The magnetization curve of a spin-(1, ½, ½) Heisenberg strip with three sites, one hexagon and one octagon per cell

Each cell n ∈ ℤ has spins aₙ, bₙ and cₙ of lengths 1, ½ and ½ (ħ = 1), and

H = H₀ − h Sᶻ_total, with H₀ = Σₙ [1.5 (aₙ·bₙ + bₙ·aₙ₊₁) + aₙ·cₙ + cₙ·aₙ₊₂].

Bound M, the ground state's Sᶻ per cell, for h ≥ 0.

Bounds on energies, M and h are rounded outwards (lower ones down, upper ones up). Widths come from the printed bounds.

Let e(h) be the ground-state energy per cell. At h = 3.2, the translates of

K = 1.5 a₂·b₂ + 1.5 b₂·a₃ + a₂·c₂ + c₁·a₃ − 1.6 aᶻ₂ − 1.6 aᶻ₃ − 3.2 bᶻ₂ − 1.6 cᶻ₁ − 1.6 cᶻ₂

add up to H. The lowest sectors of K begin at −4.876 for total Sᶻ = ½ (18 states), −5.328 for 3/2 (12), −5.254 for 5/2 (5) and −3.9 for 7/2 (1). So e(3.2) ≥ −5.328.

Below, L ≤ e comes in the same way from clusters of up to eight spins, with the best added operator that cancels between translates. These are separate certificates, which are not printed, and L(3.2) = −5.092 improves on the bound from K. A matrix-product state with ⟨H₀⟩ ≤ ε and magnetization m (both rounded safely) gives e ≤ U = ε − hm, rounded up. Reversing all spins shows that M ≥ 0 for h > 0. A ground state at h is a trial state at h′, so (h′ − h)M ≤ U(h) − L(h′), and the best h′ on each side gives the last column. A cluster certificate proves M = 2 for h > 5.187.

h | ε | m | U | L | proved M
0 | −3.4044 | 0 | −3.4044 | −3.593 | within ±0.27
0.4 | −3.3854 | 0.0847 | −3.4192 | −3.593 | 0 to 0.38
0.8 | −3.3094 | 0.2105 | −3.4778 | −3.615 | 0 to 0.53
1.2 | −3.1748 | 0.345 | −3.5888 | −3.722 | 0 to 0.65
1.6 | −2.98 | 0.484 | −3.7544 | −3.896 | 0.17 to 0.78
2 | −2.7214 | 0.6276 | −3.9766 | −4.105 | 0.31 to 0.92
2.4 | −2.3943 | 0.7761 | −4.2569 | −4.374 | 0.45 to 1.05
2.8 | −1.9971 | 0.9289 | −4.598 | −4.707 | 0.61 to 1.22
3.2 | −1.5523 | 1.0772 | −4.9993 | −5.092 | 0.78 to 1.34
3.6 | −1.063 | 1.2212 | −5.4593 | −5.574 | 0.94 to 1.45
4 | −0.5506 | 1.3561 | −5.975 | −6.066 | 1.10 to 1.60
4.4 | 0.0533 | 1.4997 | −6.5453 | −6.612 | 1.21 to 1.70
4.8 | 0.8659 | 1.676 | −7.1789 | −7.252 | 1.41 to 1.81
5.2 | 2.5 | 2 | −7.9 | −7.9 | 2

The trial magnetization rises at every step of this grid until it saturates.

At h = 2.4, the rows 1.6 and 3.2 give (−3.896 + 4.2569)/0.8 ≤ M ≤ (−4.2569 + 5.092)/0.8. That interval depends on the cluster (a run of sites in the order a₁, b₁, c₁, a₂, …) as follows.

best of up to three clusters of each length, by the sum of both L | L(1.6) | L(3.2) | M(2.4) | width, as a part of saturation | time
c₁…a₃ | −4.421 | −5.328 | 0 to 1.34 | 67% | 0.1 s
b₁…a₃ | −4.195 | −5.238 | 0.07 to 1.23 | 58% | 0.2 s
c₁…c₃ | −3.98 | −5.146 | 0.34 to 1.12 | 39% | 0.5 s
first table (up to 8 spins) | −3.896 | −5.092 | 0.45 to 1.05 | 30% | 5 s

The rounded table can't prove an exactly flat plateau, but it limits how wide one can be. A state of magnetization M has ⟨H₀⟩ ≥ L + hM for every row of the first table. To be a ground state it must lie at or below every trial energy, which is possible only between the fields listed here for chosen values of M.

M | ⟨H₀⟩ ≥ | lowest h | highest h
0 | −3.593 | 0 | (−3.1748 + 3.593)/0.345 ≤ 1.22
1 | −1.892 | (−1.892 + 2.3943)/(1 − 0.7761) ≥ 2.24 | (−1.063 + 1.892)/(1.2212 − 1) ≤ 3.75